Boundary terms in a cluster bound for the infinite-U Hubbard model on the tetramerized chain at n = 7/8

Spin-½ electrons move on an infinite one-dimensional lattice with sites A, B, C and D in each cell, and the operators c are projected so that no site is doubly occupied. Each cell's bonds, with the far end's cell offset in brackets, are of three types:
  α (in tetramers): A–B, C–D, with t = 1
  β (in tetramers): B–C, with t = 1
  γ (between tetramers): D–A(1), with t = 0.7
Each site has two bonds.

  H = −Σ_bonds t T_ij,

with T_ij = Σ_σ (c†_iσ c_jσ + h.c.) and n_i = n_i↑ + n_i↓. There are n = 7/8 electrons per site, or 7/2 per cell, and e is the ground-state energy per site.

Take the cluster A0 B0 C0 D0 A1 B1 C1, with sites numbered 1 to 7 in that order. Sites are named by position, so B1 is site B of cell 1. Which equalities between the means of equivalent operators raise its lower bound on e most, starting from equal weights?

Bounds are rounded outwards (lower ones down, upper ones up), and a tiny safety margin can shift even round values. Gaps and percentages come from the printed numbers.

Averaging a ground state over the lattice's symmetries keeps its energy and gives equivalent terms equal means. The equivalent sites are A ~ D and B ~ C. So if a cluster operator h has the same total coefficient, for each type of term, as one cell of H − μ Σ n_i, then 4e − 3.5μ = ⟨h⟩, which is at least the lowest level λ of h over all sectors of particle number and Sᶻ. Each bound has its own best μ, and a cluster's means refer to a mixture of the lowest states of h with the right density. The cluster has the bonds α 12 34 56, β 23 67, γ 45. Equal weights give
  h = −(2/3)(T_12 + T_34 + T_56) − 0.5(T_23 + T_67) − 0.7 T_45 − μ[(2/3)(n_1 + n_4 + n_5) + 0.5(n_2 + n_3 + n_6 + n_7)],
and e ≥ −0.25186 at μ ≈ 2.01. The largest sector has 210 states. Some of the means that should agree are (uncertified)
  T_12 0.114, T_34 0.404, T_56 0.289;
  T_23 0.312, T_67 0.126;
  n_1 0.972, n_4 0.807, n_5 0.835;
  n_2 0.885, n_3 0.789, n_6 0.873, n_7 0.969.

Upper bounds come from trial states. Uncorrelated sites, filled at random, have energy 0. A Fermi sea with one fixed spin direction on each site (a net spin of 0.44 per site) gives e ≤ −0.22710. Matrix-product states of bond dimension 16 and 40 give e ≤ −0.22709 and −0.22710, the last with Sᶻ = 7/4 per cell. A gap is the distance from a lower bound to −0.22710, relative to the energy 0.22710 gained over the uncorrelated sites.

If operators F and G are equivalent in the lattice, a multiple of F − G may be added to h, and the best one forces ⟨F⟩ = ⟨G⟩. We write S_i for the spin at i. For the five types of operator whose means disagree most, among simple ones on up to three orbitals, imposing just the most violated relation gives
  n_1 T_34 − n_4 T_12, with mean 0.290: e ≥ −0.24472;
  T_34 − T_12, with mean 0.290: e ≥ −0.24472;
  n_2 T_34 − n_3 T_12, with mean 0.290: e ≥ −0.24472;
  n_1 n_2 − n_3 n_4, with mean 0.260: e ≥ −0.24600;
  n_5 n_6 n_7 − n_2 n_3 n_4, with mean 0.197: e ≥ −0.25084.
Each step below makes such trials and keeps the best, reoptimizing all coefficients. An arrow is a translation, and ~ another symmetry.
step | F | G | their sites | ⟨F⟩, ⟨G⟩ before | both after | lower bound | its rise as a share of the starting gap
1 | n_1 T_34 | n_4 T_12 | A0 C0 D0 ~ D0 A0 B0 | 0.404, 0.114 | 0.295 | −0.24472 | 29%
2 | n_6 T_23 | n_3 T_67 | B1 B0 C0 ~ C0 B1 C1 | 0.404, 0.109 | 0.245 | −0.24143 | 13%
3 | n_3 n_4 n_7 | n_2 n_5 n_6 | C0 D0 C1 ~ B0 A1 B1 | 0.716, 0.476 | 0.608 | −0.23288 | 35%
4 | S_6·S_7 | S_2·S_3 | B1 C1 → B0 C0 | 0.092, −0.110 | −0.166 | −0.23288 | 0%
5 | n_3 T_24 | n_2 T_13 | C0 B0 D0 ~ B0 A0 C0 | 0.035, −0.096 | 0.002 | −0.23288 | 0%

Steps 1, 2, 3, 4 and 5 bring in operators that h did not contain. Rounded to three decimals, which removes steps 4 and 5, the final certificate, at μ = 1.863, adds to h
  0.381(n_1 T_34 − n_4 T_12) + 0.146(n_6 T_23 − n_3 T_67) + 0.287(n_3 n_4 n_7 − n_2 n_5 n_6).
With 0, 1, 2, … electrons the lowest levels are about 0.00, −2.32, −4.27, −5.83, −6.89, −7.418, −7.452, −7.452. The proved minimum gives e ≥ [−7.45201 + 1.863 × 3.5]/4 ≥ −0.23288.

Optimizing the weights of H's terms imposes 8 relations and gives −0.23265. Whole families, with S_ij = ½ c†_i σ c_j + h.c. (σ being the Pauli matrices), add next to nothing to that. The trials were of T_ij, n_i n_j, S_i·S_j, n_k T_ij, S_k·S_ij, n_k n_i n_j and n_k S_i·S_j, alone and in combination.

The gap 0.00555 of the best bound splits among the terms of H by the difference of their uncertified means:
term | coefficient per site | mean in the bound | in the best trial state | part of the gap
T_ij on α bonds | −0.5 | 0.24723 | 0.24175 | 0.00274
T_ij on β bonds | −0.25 | 0.28709 | 0.28738 | −0.00007
T_ij on γ bonds | −0.175 | 0.21291 | 0.19653 | 0.00287
These approximate parts add up to 0.00554.

Result: −0.23265 ≤ e ≤ −0.22710, a gap of 2.4%. The lower bound comes from optimizing the weights of H's terms, by a separate certificate that is not shown.